Where Temple's bound loses for ¹Σ⁺, ³Σ⁺ and ³Π in LiH₂³⁺ (line with spacings R and 3R/2, R = 1.25 bohr)

Two electrons move in the continuum around fixed nuclei: H(1), Li and H(2) lie on a line in that order, with spacings R and 3R/2, where R = 1.25. In atomic units Ĥ = h₁ + h₂ + 1/r₁₂, with h = −∇²/2 − 1/r_H(1) − 3/r_Li − 1/r_H(2). Energies omit the nuclear repulsion, 3/1.25 + 3/1.875 + 1/3.125 = 4.32. The point group is C∞v, of whose rotations about the z axis only multiples of 45° are used to sort the states. In each of the sectors ¹Σ⁺ (totally symmetric), ³Σ⁺ and ³Π (transforming like x), the levels are E₀ ≤ E₁ ≤ …, with each multiplet counted once. How is a trial function's residual spread over kinetic energy, and what does weighting it gain?

Bounds are rounded outwards (lower ones and ρ down, upper ones up), and gaps and percentages come from the printed numbers. Gaps, w and w·m are rounded up, and shares of ‖r‖² down.

Certified lower bounds on the levels of h include −5.840 (1σ), −2.687 (2σ), −2.342 (3σ), −2.169 (1π), −1.563 (4σ), −1.324 (2π) and −1.111 (3π). Their sums bound the levels of Ĥ, as the repulsion is positive. Bazley's projection, 1/r₁₂ ≥ (Q r₁₂ Q)⁻¹ with Q spanned by the pairs of 44 orbitals, restores part of it:

sector | some low configurations without repulsion | Bazley's E₀ ≥ | Bazley's E₁ ≥
¹Σ⁺ | (1σ)² −11.680, 1σ 2σ −8.527, 1σ 3σ −8.182 | −10.075 | −7.732
³Σ⁺ | 1σ 2σ −8.527, 1σ 3σ −8.182, 1σ 4σ −7.403 | −7.811 | −7.586
³Π | 1σ 1π −8.009, 1σ 2π −7.164, 1σ 3π −6.951 | −7.308 | −6.724

For a normalized ψ of K symmetrized correlated Gaussians, λ = ⟨Ĥ⟩ is an upper bound and r = (Ĥ − λ)ψ is the residual. If λ < ρ ≤ E₁, then (Ĥ − E₀)(Ĥ − ρ) ≥ 0, which gives Temple's E₀ ≥ λ − ‖r‖²/(ρ − λ). Even with half its kinetic energy, h is certified to stay above −11. So with T the electrons' kinetic energy and any s > 0, Ĥ + c ≥ (T + s)/2 for c = 22 + s/2. Dividing the product by Ĥ + c discounts the residual's short wavelengths, and gives the weighted bound E₀ ≥ λ − μ(ρ + c)/(ρ − λ) for a certified μ ≥ 2⟨r|(T + s)⁻¹|r⟩. Both norms are rounded up far enough to cover the rounding of λ.

Both norms come from m(t) = ⟨r|exp(−tT)|r⟩, in which kinetic energies above about 1/t are damped: ‖r‖² = m(0), and μ must be at least 2∫exp(−st)m(t)dt over t > 0. That integrand is convex, so trapezoids overestimate it, and any μ ≥ Σ w·m will do. The weight w is exp(−st) times the lengths of the intervals beside t, with 2/s for the unbounded one. Each sector's first table has m for several bases, and that sum for the largest, all rounded up. Its second compares some smaller bases' gaps with their error, estimated by the height δ of their λ above the best one.

¹Σ⁺ has ρ = −7.732, s = 5 and c = 24.5:

t | m, K = 16 | m, K = 64 | m, K = 256 | w | w·m
0 | 6.05 | 1.36 | 0.301 | 2.00×10⁻⁷ | 6.02×10⁻⁸
2×10⁻⁷ | not computed | not computed | 0.0340 | 1.00×10⁻⁶ | 3.40×10⁻⁸
1×10⁻⁶ | not computed | not computed | 0.00492 | 4.80×10⁻⁶ | 2.37×10⁻⁸
5×10⁻⁶ | not computed | 0.165 | 0.000929 | 1.90×10⁻⁵ | 1.77×10⁻⁸
2×10⁻⁵ | not computed | 0.0654 | 0.000352 | 9.50×10⁻⁵ | 3.35×10⁻⁸
0.0001 | 0.898 | 0.0223 | 0.000136 | 0.000480 | 6.53×10⁻⁸
0.0005 | 0.343 | 0.00655 | 5.43×10⁻⁵ | 0.00190 | 1.04×10⁻⁷
0.002 | 0.149 | 0.00215 | 2.12×10⁻⁵ | 0.00941 | 2.00×10⁻⁷
0.01 | 0.0464 | 0.000450 | 5.22×10⁻⁶ | 0.0457 | 2.39×10⁻⁷
0.05 | 0.0108 | 7.33×10⁻⁵ | 6.60×10⁻⁷ | 0.148 | 9.77×10⁻⁸
0.2 | 0.00248 | 1.15×10⁻⁵ | 5.47×10⁻⁸ | 0.203 | 1.12×10⁻⁸

The sum is at most 8.87×10⁻⁷. With μ = 8.87×10⁻⁷ and λ = −9.96132923 the gap is 8.87×10⁻⁷·16.768/2.22932923 ≤ 0.00000668, against Temple's 0.301/2.22932923 ≤ 0.136. So E₀ ∈ [−9.96133591, −9.96132923].

K | λ | δ | ‖r‖² | μ | Temple gap/δ | weighted gap/δ
4 | −9.900 | 0.0613 | 23.0 | 0.120 | 173 | 15
8 | −9.946 | 0.0153 | 13.0 | 0.0300 | 384 | 15
16 | −9.9574 | 0.00393 | 6.05 | 0.00730 | 692 | 14
32 | −9.96096 | 0.000369 | 3.38 | 0.000929 | 4109 | 19
64 | −9.961294 | 3.52×10⁻⁵ | 1.36 | 9.33×10⁻⁵ | 17331 | 20

³Σ⁺ has ρ = −7.586, s = 5 and c = 24.5:

t | m, K = 16 | m, K = 64 | m, K = 256 | w | w·m
0 | 9.65 | 2.42 | 0.318 | 1.00×10⁻⁶ | 3.18×10⁻⁷
1×10⁻⁶ | not computed | not computed | 0.0312 | 5.00×10⁻⁶ | 1.56×10⁻⁷
5×10⁻⁶ | not computed | not computed | 0.0114 | 1.90×10⁻⁵ | 2.17×10⁻⁷
2×10⁻⁵ | not computed | 0.523 | 0.00426 | 9.50×10⁻⁵ | 4.05×10⁻⁷
0.0001 | 4.57 | 0.146 | 0.00132 | 0.000480 | 6.34×10⁻⁷
0.0005 | 1.73 | 0.0472 | 0.000437 | 0.00190 | 8.31×10⁻⁷
0.002 | 0.564 | 0.0161 | 0.000175 | 0.00941 | 1.65×10⁻⁶
0.01 | 0.198 | 0.00400 | 4.97×10⁻⁵ | 0.0457 | 2.28×10⁻⁶
0.05 | 0.0422 | 0.000845 | 9.10×10⁻⁶ | 0.148 | 1.35×10⁻⁶
0.2 | 0.00674 | 0.000141 | 1.09×10⁻⁶ | 0.203 | 2.22×10⁻⁷

The sum is at most 8.07×10⁻⁶. With μ = 8.07×10⁻⁶ and λ = −7.803102 the gap is 8.07×10⁻⁶·16.914/0.217102 ≤ 0.000629, against Temple's 0.318/0.217102 ≤ 1.47. So E₀ ∈ [−7.803731, −7.803102].

K | λ | δ | ‖r‖² | μ | Temple gap/δ | weighted gap/δ
4 | −7.599 | 0.204 | 18.3 | 0.146 | 6900 | 931
8 | −7.732 | 0.0711 | 15.3 | 0.107 | 1474 | 174
16 | −7.787 | 0.0161 | 9.65 | 0.0285 | 2982 | 149

³Π has ρ = −6.724, s = 5 and c = 24.5 (its Gaussians also reach ³Φ, which Bazley's bound puts above −6.470):

t | m, K = 16 | m, K = 64 | m, K = 256 | w | w·m
0 | 5.40 | 0.751 | 0.343 | 5.00×10⁻⁶ | 1.72×10⁻⁶
5×10⁻⁶ | not computed | not computed | 0.0135 | 2.00×10⁻⁵ | 2.70×10⁻⁷
2×10⁻⁵ | not computed | 0.0595 | 0.00526 | 9.50×10⁻⁵ | 5.00×10⁻⁷
0.0001 | 1.24 | 0.0229 | 0.00147 | 0.000480 | 7.06×10⁻⁷
0.0005 | 0.295 | 0.00760 | 0.000505 | 0.00190 | 9.60×10⁻⁷
0.002 | 0.125 | 0.00328 | 0.000211 | 0.00941 | 1.99×10⁻⁶
0.01 | 0.0448 | 0.00120 | 6.95×10⁻⁵ | 0.0457 | 3.18×10⁻⁶
0.05 | 0.00993 | 0.000281 | 1.63×10⁻⁵ | 0.148 | 2.42×10⁻⁶
0.2 | 0.00192 | 5.02×10⁻⁵ | 2.53×10⁻⁶ | 0.203 | 5.14×10⁻⁷

The sum is at most 1.23×10⁻⁵. With μ = 1.23×10⁻⁵ and λ = −7.299025 the gap is 1.23×10⁻⁵·17.776/0.575025 ≤ 0.000381, against Temple's 0.343/0.575025 ≤ 0.597. So E₀ ∈ [−7.299406, −7.299025].

K | λ | δ | ‖r‖² | μ | Temple gap/δ | weighted gap/δ
2 | −7.109 | 0.190 | 22.5 | 0.312 | 308 | 76
4 | −7.243 | 0.0560 | 16.2 | 0.0919 | 557 | 56
8 | −7.280 | 0.0190 | 7.00 | 0.0211 | 663 | 36

At most 2.72 m(t) of ‖r‖² can lie at kinetic energies T < 1/t, so the rest lies higher. That share is shown for the largest basis, using a lower bound on its ‖r‖². The table also gives the factors by which the error and the two norms fall as K grows, and the enclosure's width relative to the ionization energy (the ion's ground energy, from a separate trial function, less this level's upper bound: −5.839 + 9.961 = 4.122 for ¹Σ⁺, −5.839 + 7.803 = 1.964 for ³Σ⁺, −5.839 + 7.299 = 1.460 for ³Π).

sector | share of ‖r‖² | K | δ falls by | μ by | ‖r‖² by | width | seconds for the largest basis
¹Σ⁺ | 1 − 2.72·0.00492/0.299 ≥ 95% at T > 1000000 | 16 → 64 | 112 | 78 | 4.4 | 0.00016% | 48
³Σ⁺ | 1 − 2.72·0.0312/0.317 ≥ 73% at T > 1000000 | 4 → 16 | 13 | 5.1 | 1.9 | 0.032% | 46
³Π | 1 − 2.72·0.0135/0.342 ≥ 89% at T > 200000 | 2 → 8 | 10 | 15 | 3.2 | 0.026% | 70